Which solvable potential comes closest to a harmonic trap with a soft Coulomb centre in two dimensions?

In the continuum in two dimensions, H = −½∇² + V(r) (ħ = 1, unit mass), with V(r) = r²/2 + 10/√(1 + r²). With n radial nodes, bound the levels (n = 0, m = 0), (n = 0, |m| = 1), (n = 0, |m| = 2) and (n = 2, m = 0) by pointwise comparison with solvable potentials. Errors, in brackets, are relative to the kinetic energy.

Bounds are rounded outwards (lower ones down, upper ones up). Errors and the gap come from the printed numbers.

Let U be V plus the centrifugal term. If U − W ≥ c everywhere, min–max puts each level above c plus W's level, and U − W ≤ c puts it below. Each c is proved in interval arithmetic, for rounded parameters. Only some of the forms tried are listed. On each side the last is the best, leaving aside any that barely improves on a simpler one. Errors are measured from the middle of the node count's interval.

For n = 0, m = 0, U = r²/2 + 10/√(1 + r²) − 0.125/r², and a validated node count gives 7.1742 < E < 7.1743, with a kinetic energy near 0.316.
- The oscillator form, W = ½[s(s − 1)/r² + b²r²], has the level ½[b(4n + 2s + 1)]. With s = 0.5 and b = 0.259: W = −0.125/r² + 0.0335405r² and U − W ≥ 6.3366, tightest at r ≈ 2.0. Adding ½[0.259·2] ≈ 0.2590 gives E ≥ 6.595 (183%).
- From below, the search found no gain from moving s away from 0.5 in the oscillator form.
- The trigonometric Rosen–Morse form, W = ½[s(s − 1)α²/sin²(αr) − bα cot(αr)], has the level ½[−b²/(2n + 2s)² + α²(n + s)²] inside a wall at π/α. With α = 0.7, s = 3.21 and b = 2.74: W = 1.7380545/sin²(0.7r) − 0.959 cot(0.7r) and U − W ≤ 4.8576, tightest at r ≈ 1.5 and 2.6. Adding ½[2.247² − (2.74/6.42)²] ≈ 2.43343 gives E ≤ 7.292 (37%).
The gap is 221%. This is how far the two best curves lie from U:
r | 0.74 | 1.3 | 1.9 | 2.5 | 3.2
probability inside r | 2% | 14% | 48% | 83% | 98%
oscillator, below | 1.96 | 0.55 | 0.005 | 0.29 | 1.42
trigonometric Rosen–Morse, above | 2.18 | 0.03 | 0.04 | 0.01 | 0.35

For n = 0, |m| = 1, U = r²/2 + 10/√(1 + r²) + 0.375/r², and a validated node count gives 7.3575 < E < 7.3576, with a kinetic energy near 0.529.
- The Morse form, W = ½[α²b²(e^(−2α(r − s)) − 2e^(−α(r − s)))], has the level ½[−α²(b − n − ½)²] if b > n + ½, on the whole line, which only lowers it. With α = 0.19, s = 1.95 and b = 43.8: W = 34.627842[e^(−0.38(r − 1.95)) − 2e^(−0.19(r − 1.95))] and U − W ≥ 41.1856, tightest at r ≈ 2.6. Adding ½[−(0.19·43.3)²] ≈ −33.8418 gives E ≥ 7.343 (2.8%).
- Pseudoharmonic, with s = 4.4 and b = 1: W = 7.48/r² + 0.5r² and U − W ≤ 2.696, tightest at r ≈ 2.0. Adding ½[1·9.8] ≈ 4.9000 gives E ≤ 7.596 (45%).
- Trigonometric Rosen–Morse, with α = 0.66, s = 3.63 and b = 3.93: W = 2.07931482/sin²(0.66r) − 1.2969 cot(0.66r) and U − W ≤ 4.717, tightest at r ≈ 1.5 and 2.7. Adding ½[2.3958² − (3.93/7.26)²] ≈ 2.7234 gives E ≤ 7.441 (16%).

For n = 0, |m| = 2, U = r²/2 + 10/√(1 + r²) + 1.875/r², and a validated node count gives 7.7787 < E < 7.7788, with a kinetic energy near 0.911.
- Oscillator, with s = 2.5 and b = 0.591: W = 1.875/r² + 0.1746405r² and U − W ≥ 5.7079, tightest at r ≈ 2.3. Adding ½[0.591·6] ≈ 1.7730 gives E ≥ 7.480 (33%).
- Morse, with α = 0.26, s = 2.09 and b = 25: W = 21.125[e^(−0.52(r − 2.09)) − 2e^(−0.26(r − 2.09))] and U − W ≥ 28.0459, tightest at r ≈ 1.6 and 2.7. Adding ½[−(0.26·24.5)²] ≈ −20.2885 gives E ≥ 7.757 (2.4%).
- Pseudoharmonic, with s = 4.9 and b = 1: W = 9.555/r² + 0.5r² and U − W ≤ 2.5579, tightest at r ≈ 2.1. Adding ½[1·10.8] ≈ 5.4000 gives E ≤ 7.958 (20%).
- Trigonometric Rosen–Morse, with α = 0.6, s = 4.5 and b = 6.42: W = 2.835/sin²(0.6r) − 1.926 cot(0.6r) and U − W ≤ 4.4426, tightest at r ≈ 1.7 and 2.8. Adding ½[2.7² − (6.42/9)²] ≈ 3.3906 gives E ≤ 7.834 (6.1%).

For n = 2, m = 0, U = r²/2 + 10/√(1 + r²) − 0.125/r², and a validated node count gives 10.086 < E < 10.087, with a kinetic energy near 1.82.
- Oscillator, with s = 0.5 and b = 0.735: W = −0.125/r² + 0.2701125r² and U − W ≥ 5.143, tightest at r ≈ 2.6. Adding ½[0.735·10] ≈ 3.675 gives E ≥ 8.81 (70%).
- Trigonometric Rosen–Morse, with α = 0.61, s = 2.96 and b = 5.07: W = 1.07938768/sin²(0.61r) − 1.54635 cot(0.61r) and U − W ≤ 6.39, tightest at r ≈ 1.1 and 3.6. Adding ½[3.0256² − (5.07/9.92)²] ≈ 4.447 gives E ≤ 10.84 (41%).

By these comparisons, the step from (n = 0, |m| = 2) up to (n = 2, m = 0) is between 0.9 and 3.1, which proves their order.